Building Bazley's bound for ¹Σ⁺, ³Σ⁺ and ³Π in NeO¹⁶⁺ at R = 0.8 bohr

Two electrons move in the continuum around fixed nuclei: Ne and O are a distance R apart, where R = 0.8. In atomic units Ĥ = h₁ + h₂ + 1/r₁₂, with h = −∇²/2 − 10/r_Ne − 8/r_O. Energies omit the nuclear repulsion, 80/0.8 = 100. The point group is C∞v, of whose rotations about the z axis only multiples of 45° are used to sort the states. In each of the sectors ¹Σ⁺ (totally symmetric), ³Σ⁺ and ³Π (transforming like x), the levels are E₀ ≤ E₁ ≤ …, with each multiplet counted once. Which configurations carry the lower bound on E₀?

Bounds are rounded outwards (lower ones down, upper ones up). Gaps and percentages come from the printed numbers.

The states of h below −10.3 are counted by the eigenvalues above 1 of its Birman–Schwinger kernel. Expanding that in 1300 Sturmians, with a bound on the rest, shows that eigenvalue number 19 is at most 0.978, so there are only 18: 8×σ + 4×π + δ. Gaussian orbitals |i⟩ approximate those, and 2×π + 4×σ more, marked °, allow for correlation. Bounds on their residuals prove h ≥ Σ eᵢ|i⟩⟨i| − 10.3(1 − P), where P projects on all 26. These are the main ones used below, with their radius about the centre of charge, their mean inverse distance from each kind of centre (which shows where they sit) and their e:

orbital | √⟨r²⟩ | ⟨1/r_Ne⟩ | ⟨1/r_O⟩ | e
1σ | 0.390 | 9.99 | 1.26 | −60.119
2σ | 0.479 | 1.30 | 7.93 | −44.659
3σ | 0.432 | 2.65 | 2.37 | −25.005
1π | 0.563 | 2.35 | 1.50 | −22.564
4σ | 0.77 | 2.62 | 0.98 | −19.878
2π | 0.69 | 1.64 | 2.02 | −17.853
5σ | 0.90 | 1.04 | 2.18 | −16.738
3π | 1.1 | 1.22 | 0.97 | −12.019
4π | 0.95 | 1.29 | 1.33 | −11.158
8σ | 1.4 | 1.26 | 0.71 | −10.594
5π° | 0.68 | 2.36 | 2.91 | −8.960
9σ° | 0.76 | 1.85 | 4.39 | −7.268
10σ° | 0.61 | 4.09 | 4.68 | −4.065
6π° | 0.73 | 3.27 | 2.19 | −2.713
11σ° | 0.69 | 4.38 | 5.01 | −1.572
12σ° | 0.77 | 6.33 | 1.47 | 0.365

Without repulsion a configuration has its bare energy, the sum of its e. A state with an electron outside P is only known to lie above −60.119 − 10.3 = −70.419, a ceiling on every bound from these orbitals. Bazley's projection restores part of the repulsion: by Cauchy–Schwarz, 1/r₁₂ is at least the operator that is (Q r₁₂ Q)⁻¹ on a set Q of configurations and 0 elsewhere, so that replacement lowers every level. A bound is set either by an eigenvalue of the matrix inside Q or by something left outside. Q starts from the lowest configuration. Each later step adds the lowest one outside if that holds the bound down, and otherwise the one that gains most at that step. The first few give a certificate: with their bare energies D on a diagonal and a rounded matrix M ≥ Q r₁₂ Q, completing squares in D + M⁻¹ − x leaves as many negative ones as there are eigenvalues below x. That is done with the exact M⁻¹ and shown rounded, without terms under 0.0005, and rounding M and x can leave it a little below the table's row for the same configurations. The conclusions use each table's last row, and not these short certificates.

¹Σ⁺ has 12·13/2 (σ⊗σ) + 6·7/2 (π⊗π) + 1·2/2 (δ⊗δ) = 100 configurations. From above, 128 correlated Gaussians give −114.0066, which leaves 6.2314 to recover from bare (1σ)².

added to Q | its bare energy | bound set by | E₀ ≥ | recovered
(1σ)² | −60.119 − 60.119 = −120.238 | Q's matrix | −115.678 | 73.2%
1σ 4σ | −60.119 − 19.878 = −79.997 | Q's matrix | −115.588 | 74.6%
1σ 12σ° | −60.119 + 0.365 = −59.754 | Q's matrix | −115.501 | 76.0%
1σ 8σ | −60.119 − 10.594 = −70.713 | Q's matrix | −115.427 | 77.2%
1σ 3σ | −60.119 − 25.005 = −85.124 | Q's matrix | −115.366 | 78.2%
1σ 11σ° | −60.119 − 1.572 = −61.691 | Q's matrix | −115.330 | 78.8%
1σ 10σ° | −60.119 − 4.065 = −64.184 | Q's matrix | −115.282 | 79.5%
all 100 |  | Q's matrix | −114.831 | 86.8%

For the first three, with x = −115.517:

rows of M | rows of M⁻¹, to four decimals | diagonal of D + M⁻¹ − x
0.220  −0.050  −0.036 | 4.7326  0.5079  0.4381 | 0.0116
−0.050  0.553  −0.101 | 0.5079  1.9312  0.4216 | 37.4512
−0.036  −0.101  0.506 | 0.4381  0.4216  2.0916 | 57.8546

The quadratic form is about 57.855(v₃ + 0.008v₁ + 0.007v₂)² + 37.448(v₂ + 0.013v₁)² + 0.0015v₁². Outside Q nothing is below 1σ 2σ at −104.778, so E₀ ≥ −115.517, against the table's −115.501.

³Σ⁺ has 12·11/2 (σ⊗σ) + 6·5/2 (π⊗π) = 81 configurations. From above, 128 correlated Gaussians give −103.3898, which leaves 1.3882 to recover from bare 1σ 2σ.

added to Q | its bare energy | bound set by | E₀ ≥ | recovered
1σ 2σ | −60.119 − 44.659 = −104.778 | Q's matrix | −103.542 | 89.0%
1σ 3σ | −60.119 − 25.005 = −85.124 | Q's matrix | −103.528 | 90.0%
2σ 3σ | −44.659 − 25.005 = −69.664 | Q's matrix | −103.522 | 90.5%
1σ 5σ | −60.119 − 16.738 = −76.857 | Q's matrix | −103.516 | 90.9%
1σ 9σ° | −60.119 − 7.268 = −67.387 | Q's matrix | −103.508 | 91.5%
2σ 4σ | −44.659 − 19.878 = −64.537 | Q's matrix | −103.504 | 91.8%
2σ 12σ° | −44.659 + 0.365 = −44.294 | Q's matrix | −103.502 | 91.9%
all 81 |  | Q's matrix | −103.491 | 92.7%

For the first three, with x = −103.524:

rows of M | rows of M⁻¹, to four decimals | diagonal of D + M⁻¹ − x
0.810  −0.074  −0.053 | 1.2569  0.1679  0.1062 | 0.0029
−0.074  0.550  0.006 | 0.1679  1.8408  −0.0035 | 20.2408
−0.053  0.006  0.618 | 0.1062  −0.0035  1.6273 | 35.4873

The quadratic form is about 35.487(v₃ + 0.003v₁)² + 20.241(v₂ + 0.008v₁)² + 0.0011v₁². Outside Q nothing is below 1σ 4σ at −79.997, so E₀ ≥ −103.524, against the table's −103.522.

³Π has 12·6 (σ⊗π) + 6·1 (π⊗δ) = 78 configurations. From above, 256 correlated Gaussians give −80.5476, which leaves 2.1354 to recover from bare 1σ 1π.

added to Q | its bare energy | bound set by | E₀ ≥ | recovered
1σ 1π | −60.119 − 22.564 = −82.683 | Q's matrix | −80.921 | 82.5%
1σ 2π | −60.119 − 17.853 = −77.972 | Q's matrix | −80.855 | 85.6%
1σ 3π | −60.119 − 12.019 = −72.138 | Q's matrix | −80.814 | 87.5%
1σ 6π° | −60.119 − 2.713 = −62.832 | Q's matrix | −80.786 | 88.8%
1σ 5π° | −60.119 − 8.960 = −69.079 | Q's matrix | −80.752 | 90.4%
1π 4σ | −22.564 − 19.878 = −42.442 | Q's matrix | −80.742 | 90.9%
1σ 4π | −60.119 − 11.158 = −71.277 | Q's matrix | −80.735 | 91.2%
all 78 |  | Q's matrix | −80.682 | 93.7%

For the first three, with x = −80.82:

rows of M | rows of M⁻¹, to four decimals | diagonal of D + M⁻¹ − x
0.569  −0.154  −0.125 | 1.8975  0.3485  0.2082 | 0.0345
−0.154  0.808  0.051 | 0.3485  1.3054  −0.0218 | 4.1534
−0.125  0.051  1.054 | 0.2082  −0.0218  0.9745 | 9.6565

The quadratic form is about 9.657(v₃ + 0.022v₁ − 0.002v₂)² + 4.153(v₂ + 0.084v₁)² + 0.0007v₁². Outside Q nothing is below 1σ 4π at −71.277, so E₀ ≥ −80.82, against the table's −80.814.

Taking out of the full Q every configuration with an orbital of one symmetry lowers the bounds by:

orbitals | ¹Σ⁺ | ³Σ⁺ | ³Π
σ | 5.407 (to bare (1σ)²) | 1.287 (to bare 1σ 2σ) | 2.001 (to bare 1σ 1π)
π | 0.109 | 0.001 | 2.001 (to bare 1σ 1π)
δ | under 0.001 | unused | 0.005

The full bounds took 10 s. In the vector that attains each (uncertified), the slack comes from the projected repulsion and from replacing h by e. Those two parts reach from the unrounded bound up to that vector's own true energy, and so need not add up to the gap to the Gaussians' upper bound. That gap is also given relative to the ionization energy (the ion's ground energy, from a separate trial function, less this level's upper bound: −60.039 + 114.006 = 53.967 for ¹Σ⁺, −60.039 + 103.389 = 43.350 for ³Σ⁺, −60.039 + 80.547 = 20.508 for ³Π).

sector | leading weights | true − projected repulsion | ⟨h₁ + h₂⟩ − bare | gap
¹Σ⁺ | (1σ)² 0.998, 1σ 4σ 0.00041, 1σ 3σ 0.00040 | 6.0195 − 5.3318 = 0.6877 | 0.1683 | 0.8244 (1.5%)
³Σ⁺ | 1σ 2σ 0.999 | 1.2873 − 1.2850 = 0.0023 | 0.1018 | 0.1012 (0.23%)
³Π | 1σ 1π 0.985, 1σ 2π 0.012, 1σ 3π 0.0010 | 1.9682 − 1.9173 = 0.0509 | 0.0969 | 0.1344 (0.66%)